Stretching zero-point energy of formyl fluoride

Consider the 3 bonds of formyl fluoride (SMILES O=CF), leaving out all other motion: 1 is C–O (1.176 Å, a = 2.27 Å⁻¹); 2 is C–F (1.348 Å, a = 2.23 Å⁻¹); 3 is C–H (1.094 Å, a = 1.94 Å⁻¹). With Δrᵢ a bond's extension and aᵢ its Morse parameter, let xᵢ = aᵢΔrᵢ ∈ ℝ, pᵢ = −i∂/∂xᵢ and yᵢ = 1 − exp(−xᵢ). Wilson's kinetic matrix and B3LYP/def2-TZVPP force constants, rounded and without couplings under 0.4%, give symmetric matrices g and f. In cm⁻¹, H = p·gp + y·fy, with

p·gp = 12.7p₁² + 11.4p₂² + 68.2p₃² − 7.7p₁p₂ − 7.6p₁p₃ − 4p₂p₃,
y·fy = 75100y₁² + 27400y₂² + 35100y₃² + 15000y₁y₂ + 3700y₁y₃ + 2900y₂y₃.

Bound its lowest eigenvalue E. All claims are about this model, not about experiment.

Bounds, including any figure marked "at least", are rounded outwards (lower ones down, upper ones up); within lower bounds, ε and d·η/2 are rounded up, and the bonds' energies down, while the full N is shrunk slightly. The percentages below come from the printed numbers.

Uncoupled, each bond would be a Morse oscillator with energy √(gᵢᵢfᵢᵢ) − gᵢᵢ/4, in all 973.436 + 556.042 + 1530.147 = 3059.625. Since |2gᵢⱼpᵢpⱼ| ≤ ε(gᵢᵢpᵢ² + gⱼⱼpⱼ²) for ε = |gᵢⱼ|/√(gᵢᵢgⱼⱼ), and likewise for f, paying for the cross terms leaves the shares (0.55, 0.608, 0.798) of the gᵢᵢ and (0.797, 0.787, 0.916) of the fᵢᵢ. So E ≥ 644.84 + 384.87 + 1309.19 = 2338.9, and with one quantum in bond 2 the next level is at least 3098.24.

Completing a square with any vector field F(x) gives p·gp ≥ div F − F·g⁻¹F. Take F = N(y − η) for a matrix N with diagonal d, so that div F = Σdᵢ(1 − yᵢ), and put η = f⁻¹d/2. What remains is a quadratic form, and

E ≥ tr N − d·η/2 whenever f − Nᵀg⁻¹N ⪰ 0.

For N = diag(813.4, 458.7, 1446.8) that matrix has the pivots 15500, 5380, 1.36, and E ≥ 2718.9 − 17.72. The choice N = √(gf) makes the matrix vanish. Its trace is half the sum of the harmonic frequencies 1050.8, 1907.0, 3096.5, which before their rounding is at least 3027.16. It has d = (955.61, 528.54, 1543.02) and η = (0.00512, 0.00711, 0.0214), whose unrounded values give d·η/2 ≤ 20.86. A rounded version that passes the test exactly is N = [955.6, −10.39, −46.35; −141.22, 528.53, −32.51; −69.32, 7.18, 1543.01], which gives 3006.28.

From above, take the product of exp(−bᵢ(1 − mᵢ)xᵢ + bᵢyᵢ), with b = (76.9, 49.03, 22.69) and means ⟨y⟩ = m = (0.00521, 0.00764, 0.0214). Its energy is 1520.28 (kinetic) + 1519.95 (variances) + 21.20 (m·fm). Ritz's method multiplies it by polynomials in y. Each distance below is to the best opposite bound, 3006.477 or 3006.512, relative to the anharmonic correction 20.86.

method | bound | distance | time
N diagonal | ≥ 2701.18 | 1460% | 20 ms
N full (9 entries) | ≥ 3006.30 | 1.0% | 4 ms
degree 0 (1 function) | ≤ 3061.5 | 264% | 20 ms
degree 2 (10 functions) | ≤ 3008.8 | 11% | 30 ms
degree 4 (35 functions) | ≤ 3006.63 | 0.73% | 30 ms
degree 6 (84 functions) | ≤ 3006.517 | 0.19% | 30 ms
degree 8 (165 functions) | ≤ 3006.512 | 0.17% | 30 ms

Temple's inequality, with the variance 3.093 at degree 8 and the next level's bound 3098.24, gives E ≥ 3006.477. That beats the full N. So 3006.477 ≤ E ≤ 3006.512 for formyl fluoride, and the uncoupled value is too high by at least 53.

Forcing some entries of N to zero, and maximizing its trace again, shows what the 3 kinds of pair with the largest |NᵢⱼNⱼᵢ| are worth; the loss is the fall in the lower bound. Couplings are relative to the geometric mean of the diagonal, and the correlation of the y's is the Ritz state's.

pairs | bonds | in g | in f | correlation | loss
(1,3) | C–O, C–H | −0.129 | 0.036 | −0.077 | 110
(1,2) | C–O, C–F | −0.320 | 0.165 | −0.236 | 130
(2,3) | C–F, C–H | −0.072 | 0.047 | −0.052 | 25

For other masses, recalculate the full N, and the Ritz value at degree 8 with b and m adapted to the new g. A deuteron on bond 3 makes g₃₃ = 36.75 and 2596.39 ≤ E ≤ 2596.62.

Gaps and ratios use the printed bounds unless stated. Intermediate decimals and uncertified values are each rounded from full precision. The final lower bound is from Temple's inequality. The rounded N that is printed proves less.